Temple's bound with a proved gap for the cation of p-phenylenediamine in the Hubbard model

The neutral parent is C₆H₈N₂, with the SMILES Nc1ccc(N)cc1. Its eight heavy atoms, numbered in that order, have one π orbital each, and the eight bonds are 1–2–3–4–5–6, 7–8, 2–8 and 5–7. The Hamiltonian is H = −t Σ hᵢⱼ + Σ εᵢnᵢ + U Σ nᵢ↑nᵢ↓, where hᵢⱼ = Σσ (c†ᵢσ cⱼσ + h.c.) hops along a bond. Here t = 1 and U = 0.5, so energies are in units of t. The site energy εᵢ is −1.75 on nitrogens 1 and 6, and 0 elsewhere.

With nine π electrons and total spin 1/2, this finite lattice model has 2,352 multiplets, with energies E₀ ≤ E₁ ≤ …. We bound E₀ from both sides, using only products of the Hamiltonian with vectors.

Bounds are rounded outwards: lower ones (including Temple's ρ) down, and upper ones (the mean energies) up. Differences and percentages come from the printed numbers.

Temple's inequality says that a state with mean energy m and variance σ² gives E₀ ≥ m − σ²/(ρ − m), provided that m < ρ ≤ E₁. It follows from ⟨(H − E₀)(H − ρ)⟩ ≥ 0. A Ritz value for E₁ is an upper bound, so it can't serve as ρ. But the repulsion is positive, so no level Eⱼ falls as U grows, with the site energies held fixed, and at U = 0 all are known. The Hückel levels are −2.5472, −2.3287, −1.4345, −1, −0.5132, 1, 1.2316 and 2.0919. Listing their occupations from the lowest up, the free doublets begin:

level | occupations | energy
E₀ | 22221 | −15.1340
E₁ | 22212 | −14.6472
E₂ | 22122 | −14.2127
E₃ | 222201 | −13.6208
E₄ | 2222001 | −13.3892
E₅ | 21222 | −13.3185
E₆–E₇ | 222111 | −13.1340

The free E₁ gives ρ = −14.648, but at U = 0.5 the best trial state has m = −13.771786, which is above it. So start from E₆ ≥ −13.134 and raise U in steps, with the start and the steps planned from the numerical low spectrum up to the final U. Eⱼ ≥ x means that at most j levels lie below x, so finding i of them in a window under x leaves at most j − i below the window, there and at all larger U. Residuals verify each value to 10⁻⁴ (0.02 s in all, without the planning).

U | known | eigenvalues found below that | conclusion
0.05 | E₆ ≥ −13.134 | −13.1891, −13.2558 | E₄ ≥ −13.256
0.1 | E₄ ≥ −13.256 | −13.3473 | E₃ ≥ −13.348
0.3 | E₃ ≥ −13.348 | −13.4203 | E₂ ≥ −13.421
0.4 | E₂ ≥ −13.421 | −13.5131 | E₁ ≥ −13.514

So ρ = −13.514 is valid at U = 0.5, whereas such a chain from E₃ or E₄ is estimated to end near −13.79 or −13.65. The trial states are Lanczos vectors grown from the free ground doublet, which has Σ⟨nᵢ↑nᵢ↓⟩ = 2×0.781 + 2×0.141 + 4×0.236 = 2.788, and so m ≈ −15.1340 + 0.5×2.788. The tridiagonal matrix begins with −13.74, −8.50, −8.30, −6.74, −4.41 on its diagonal and 0.38, 1.83, 2.54, 3.72 beside it. Lehmann's bound is Temple's for the vector of the same Krylov space that makes it highest. Widths are shares of the 0.0318 that m gains in all.

Lanczos steps | m ≥ E₀ | σ² | ρ − m | Temple | width | Lehmann | width
0 | −13.740 | 0.142 | 0.226 | −14.37 | 1981% | −14.37 | 1981%
1 | −13.7670 | 0.0171 | 0.2530 | −13.835 | 214% | −13.828 | 192%
2 | −13.770 | 0.00470 | 0.256 | −13.789 | 60% | −13.785 | 47%
3 | −13.77137 | 0.00200 | 0.25737 | −13.7792 | 25% | −13.7763 | 16%
4 | −13.7716 | 0.000650 | 0.2576 | −13.7742 | 8.2% | −13.7733 | 5.3%
6 | −13.771779 | 0.000048 | 0.257779 | −13.77197 | 0.60% | −13.77192 | 0.44%
8 | −13.771786 | 0.0000045 | 0.257786 | −13.771804 | 0.057% | −13.771799 | 0.041%

Taking E₀ ≈ −13.771786, after one step the upper bound is off by 0.0048 and Temple's by 0.063. The inequality allows the admixed states to sit at ρ, 0.258 above E₀, while their typical excitation energy σ²/(m − E₀) is 0.0171/0.0048 ≈ 3.6. The numerical E₁ ≈ −13.235 in place of ρ would narrow Temple's last bracket by a factor of 2.08. Temple's last bound is −13.771804, and Lehmann's best gives −13.771799 ≤ E₀ ≤ −13.771786. This doublet is nondegenerate, with the next at least 0.257786 higher.